Ground-state bootstrap of an anharmonic well in a magnetic field

A spinless particle of unit mass and charge moves in ℝ², with ħ = 1, in a uniform field B = 4 across the plane. H = ½(p − A)² + V, with A = ½B(−y, x) and
  V = (x² + y²) + (x² + y²)² − 0.5x²y² + 0.25(x² + y²)³.
Bound the ground energy E₀ on both sides.

Bounds, including those on V and trial energies, are rounded outwards (lower ones down, upper ones up). Widths and growth factors come from the printed numbers.

Expanded,
  H = 0.5p_x² + 0.5p_y² − 2xp_y + 2yp_x + 0.25x⁶ + 0.75x⁴y² + 0.75x²y⁴ + 0.25y⁶ + x⁴ + 1.5x²y² + y⁴ + 3x² + 3y².
Means are averaged over the symmetries (x, y) → (−x, −y); y → −y with complex conjugation; (x, y) → (y, −x). The equations of motion are
  i[H, x] = p_x + 2y
  i[H, y] = p_y − 2x
  i[H, p_x] = 2p_y − 1.5x⁵ − 3x³y² − 1.5xy⁴ − 4x³ − 3xy² − 6x
  i[H, p_y] = −2p_x − 1.5x⁴y − 3x²y³ − 1.5y⁵ − 3x²y − 4y³ − 6y
and stationarity gives
  O = xp_x: ⟨p_x²⟩ + 2⟨xp_y⟩ + 2⟨yp_x⟩ − 1.5⟨x⁶⟩ − 3⟨x⁴y²⟩ − 1.5⟨x²y⁴⟩ − 4⟨x⁴⟩ − 3⟨x²y²⟩ − 6⟨x²⟩ = 0
  O = yp_y: ⟨p_y²⟩ − 2⟨xp_y⟩ − 2⟨yp_x⟩ − 1.5⟨x⁴y²⟩ − 3⟨x²y⁴⟩ − 1.5⟨y⁶⟩ − 3⟨x²y²⟩ − 4⟨y⁴⟩ − 6⟨y²⟩ = 0
No operator lowers the ground energy, so ⟨O†[H, O]⟩ ≥ 0:
  O = x − iy: −⟨xp_y⟩ + ⟨yp_x⟩ + 2⟨x²⟩ + 2⟨y²⟩ + 1 ≥ 0
  O = p_x + ip_y: −2⟨p_x²⟩ − 2⟨p_y²⟩ + 1.5⟨x⁵p_y⟩ − 1.5⟨x⁴yp_x⟩ + 3⟨x³y²p_y⟩ − 3⟨x²y³p_x⟩ + 1.5⟨xy⁴p_y⟩ − 1.5⟨y⁵p_x⟩ + 4⟨x³p_y⟩ − 3⟨x²yp_x⟩ + 3⟨xy²p_y⟩ − 4⟨y³p_x⟩ + 6⟨xp_y⟩ − 6⟨yp_x⟩ + 4.5⟨x⁴⟩ + 9⟨x²y²⟩ + 4.5⟨y⁴⟩ + 7.5⟨x²⟩ + 7.5⟨y²⟩ + 6 ≥ 0
  O = p_x − ip_y: 2⟨p_x²⟩ + 2⟨p_y²⟩ − 1.5⟨x⁵p_y⟩ + 1.5⟨x⁴yp_x⟩ − 3⟨x³y²p_y⟩ + 3⟨x²y³p_x⟩ − 1.5⟨xy⁴p_y⟩ + 1.5⟨y⁵p_x⟩ − 4⟨x³p_y⟩ + 3⟨x²yp_x⟩ − 3⟨xy²p_y⟩ + 4⟨y³p_x⟩ − 6⟨xp_y⟩ + 6⟨yp_x⟩ + 4.5⟨x⁴⟩ + 9⟨x²y²⟩ + 4.5⟨y⁴⟩ + 7.5⟨x²⟩ + 7.5⟨y²⟩ + 6 ≥ 0
  O = p_x − ix: −⟨p_x²⟩ + 2⟨xp_y⟩ − 2⟨yp_x⟩ − 1.5⟨x⁶⟩ − 3⟨x⁴y²⟩ − 1.5⟨x²y⁴⟩ − 0.25⟨x⁴⟩ + 1.5⟨x²y²⟩ + 0.75⟨y⁴⟩ + 1.5⟨y²⟩ + 3.5 ≥ 0
  O = p_y − iy: −⟨p_y²⟩ + 2⟨xp_y⟩ − 2⟨yp_x⟩ − 1.5⟨x⁴y²⟩ − 3⟨x²y⁴⟩ − 1.5⟨y⁶⟩ + 0.75⟨x⁴⟩ + 1.5⟨x²y²⟩ − 0.25⟨y⁴⟩ + 1.5⟨x²⟩ + 3.5 ≥ 0
Products of x and p are Weyl-ordered.

The lowest Landau level and V ≥ −0.001, which a sum of squares proves, give E₀ ≥ 1.999. With mixed moments, H equals 2.74 + v†Gv, where the positive pivots of G's Gaussian elimination show that it is a sum of squares:
  v = (p_y, ip_x, iy³, xy², x³, iy, x), G = [0.5, −0.331, −0.208, 0, 0, −1.4, −1; −0.331, 0.5, 0, 0.35, 0.227, 1, 1.34; −0.208, 0, 0.25, −0.172, −0.111, 0.5, 0.083; 0, 0.35, −0.172, 0.75, 0.375, 0.089, 0.75; 0, 0.227, −0.111, 0.375, 0.25, 0.058, 0.5; −1.4, 1, 0.5, 0.089, 0.058, 3.974, 2.98; −1, 1.34, 0.083, 0.75, 0.5, 2.98, 3.681], pivots ≈ 0.50, 0.28, 0.096, 0.31, 0.039, 0.012, 0.0051
So E₀ ≥ 2.74.

By themselves, squares O†O with O above weight 3 add nothing, since their leading terms can't cancel. They count in the rows that impose both ⟨O†O⟩ ≥ 0 and ⟨O†[H, O]⟩ ≥ 0. The weights are 1 for x and y and 3 for each momentum. The table has the least and greatest ⟨H⟩ that the constraints allow, for all O up to a weight, from exactly checked semidefinite duals. The width between them is relative to E₀ − min V ≈ 2.75.

constraints | free moments | lower | upper | width | seconds
squares only | 9 | 2.7451 | none | — | 0.02
both, weight 3 | 11 | 2.7451 | 2.850 | 0.038 | 0.05
both, weight 4 | 18 | 2.7533 | 2.7564 | 0.0011 | 0.09
both, weight 5 | 28 | 2.754828 | 2.754893 | 2.4×10⁻⁵ | 0.2
both, weight 6 | 37 | 2.75486867 | 2.75486914 | 1.7×10⁻⁷ | 0.6

A trial state with 46 oscillator states a mode gives E₀ ≤ 2.75486891. With constraints left out at weight 4, each bound's distance from the opposite end of the best interval, [2.75486867, 2.75486891], grows by the factor in brackets:

restriction | lower | upper
momenta appear in no product | 2.7451 (×6.2) | 2.839 (×55)
no O above weight 3 mixes variables | 2.7451 (×6.2) | 2.799 (×29)
⟨O†[H, O]⟩ ≥ 0 only to weight 3, stationarity kept | 2.7451 (×6.2) | 2.7565 (×1.1)
⟨O†O⟩ only to weight 3 | 2.7451 (×6.2) | 2.850 (×62)

With ⟨H⟩ at most the trial state's energy, the constraints bound other means, beside uncertified values.

mean of | certified at weight 4 | an optimum with squares only
L = xp_y − yp_x | [−0.0009, 0.0017] | 0.00031
x² + y² | [0.3287, 0.3304] | 0.33
(x² + y²)² | [0.2083, 0.2139] | 0.22

The trial states (x + iy)ᵐ exp(−(x² + y²)/4v) have energies
  m = 0: 0.25/v + 6v + 7.5v² + 12v³ ≤ 2.764 at v = 0.16
  m = 1: 0.5/v − 2 + 12v + 22.5v² + 48v³ ≤ 3.802 at v = 0.15
At B = 0, weight 4 and a trial state put the ground energy in [2.0190, 2.0235], so the diamagnetic shift is in [0.73136, 0.73587]. In other fields, at weight 4:

B | E₀ | ⟨xp_y − yp_x⟩
2 | [2.2181, 2.2227] | [−0.0017, 0.0013]
6 | [3.4994, 3.5015] | [−0.0004, 0.0023]
8 | [4.3576, 4.3589] | [−0.0002, 0.0022]